The C2–N3 spin correlation in pyrimidinium from energy bounds alone

Pyrimidinium, C₄H₅N₂⁺, is the planar ring NH–CH–N–CH–CH–CH, numbered 1 to 6 in that order. The ring atoms lie on a circle in the yz plane, with z pointing from its centre to N1 and numbers increasing from +z towards +y, and outside bonds are radial. It has N1–C2 = 1.35, C2–N3 = 1.31, N3–C4 = 1.34, C4–C5 = 1.41, C5–C6 = 1.39, C6–N1 = 1.35, N–H = 1.01 and C–H = 1.09 Å. Ĥ is the Coulomb Hamiltonian of 6 π electrons (36 more are frozen) in 6 orbitals: π₁² π₂² π₃² of Hartree–Fock (RHF) in cc-pVDZ, and the 3 virtual π combinations closest to the STO-3G space. Its rounded integrals define a finite-basis problem, not the continuum one. Energies are in mEh, with totals counted from E(RHF) = −263.070 Eh. The Fock levels are π₁ −823 (46% on N1), π₂ −659 (41% on N3), π₃ −588 (43% on C5), π₄ −62 (39% on C4), π₅ −4 (32% on C2) and π₆ 200 (25% on C4). Percentages are uncertified weights of orbitals on atoms and, below, of vectors in excitations i → a of the RHF determinant (only the largest are listed).

ψ is the lowest of 175 ¹A′ states (in Cs), and A is the C2–N3 spin correlation, the scalar product of the π spins on the two atoms. Operators are projected on these states. Atomic orbitals are the valence STO-3G functions, projected on the active orbitals and Löwdin-orthogonalized. Enclose ⟨A⟩ in ψ from the concavity of the lowest energy of Ĥ + λA, using a sharp floor under the second level and these trial states, found anew at each λ in fixed orbitals: configuration interaction truncated by excitation rank. Bounds are rounded outwards. Widths are taken from the printed bounds; other table entries, intermediate steps and diagnostics use unrounded values.

As exceptions, the worked example's bounds on ⟨A⟩, its δ, each λ* and ratios quoted in the text come from the printed numbers. The Ritz bound U is rounded up, and Temple's L down.

The RHF value is −0.185. A's spectrum lies between A₋ = −0.75 and A₊ = 0.25. With ψ as a trial state, the lowest ¹A′ level of Ĥ + λ(A + 0.19) obeys E₀(λ) ≤ E₀(0) + λ(⟨A⟩ + 0.19). So ⟨A⟩ is enclosed by a Ritz bound U ≥ E₀(0) and Temple's L = E − σ²/(β − E) ≤ E₀(±λ), where E and σ are a trial state's mean energy and spread. β is the second level (at λ = 0, 54% π₃ → π₄) rounded down, and is proved by an untimed Cholesky factorization after lifting the lowest state. λ is in mEh.

CISDT (120 functions) has U = −62.4. At λ = 200, L = −88.70 − 83.300²/(166 + 88.70) ≈ −116.0, so ⟨A⟩ ≥ −0.19 + (−116.0 + 62.4)/200 ≈ −0.46. At λ = −200, L = −62.83 − 58.771²/(180 + 62.83) ≈ −77.1, so ⟨A⟩ ≤ −0.19 + (−62.4 + 77.1)/200 ≈ −0.11.
λ | E | σ | β | L | ⟨A⟩
−1000 | −232.0 | 107 | −51 | −295.6 | ≤ 0.05
−500 | −103.9 | 72.3 | 131 | −126.2 | ≤ −0.06
−200 | −62.8 | 58.8 | 180 | −77.1 | ≤ −0.11
−100 | −59.4 | 59.5 | 181 | −74.2 | ≤ −0.07
−50 | −60.1 | 61.3 | 181 | −75.8 | ≤ 0.08
0 | −62.5 | 64.2 | 180 | −79.5 | –
50 | −66.6 | 68.0 | 178 | −85.5 | ≥ −0.66
100 | −72.3 | 72.6 | 175 | −93.7 | ≥ −0.51
200 | −88.7 | 83.3 | 166 | −116.0 | ≥ −0.46
500 | −170.4 | 118 | 98 | −222.7 | ≥ −0.52
1000 | −371.3 | 165 | −111 | −475.3 | ≥ −0.61

Summed over excited states, the uncertified curvature −E₀″(0) is χ = 2×0.216²/246 (54% π₃ → π₄) + 2×0.105²/331 (40% π₂ → π₄) + 2×0.0944²/404 (30% π₁ → π₄) + 2×0.0938²/421 (42% π₃ → π₅) + … ≈ 0.000717. If the uncertainty δ = U − L(0) = 17.1 and χ stayed constant, ±λ would give a width of 2δ/λ + χλ, which is least, 0.31, at λ* = √(34.2/0.000717) ≈ 220. Of the actual 0.35, rounding aside, about 51% comes from the errors of L, 41% from curvature and the rest from the error of U. Upper bounds E cannot replace L: doing so at λ = ±10 would claim [−0.2577, −0.2508], and miss the true −0.2597.

For each trial space, trying round λ in a range set by λ*, the excitation gap and A's spread, and with the width in units of 0.0744, the distance from RHF's −0.1853 to the uncertified true −0.2597:
trial | dimension | ms each | δ | λ* | best λ tried | lower | upper | width
RHF | 1 | <0.1 | 300 | 910 | 200, −500 | A₋ | A₊ | 13
CISD | 55 | 0.2 | 23 | 250 | ±200 | −0.50 | −0.07 | 5.8
CISDT | 120 | 0.3 | 17 | 220 | ±200 | −0.46 | −0.11 | 4.7
CISDTQ | 165 | 0.6 | 0.35 | 31 | ±20 | −0.286 | −0.235 | 0.69
CISDTQ5 | 174 | 0.7 | 0.24 | 26 | ±20 | −0.280 | −0.241 | 0.52

From CISDT to CISDTQ5, δ shrinks 71-fold and the width 9.0-fold. The RHF value, −0.1853, is first excluded by CISDTQ, and CISDTQ5 proves that correlation in this space lowers ⟨A⟩ by 0.055 to 0.095. ⟨A⟩ is negative, as CISD is the first to prove.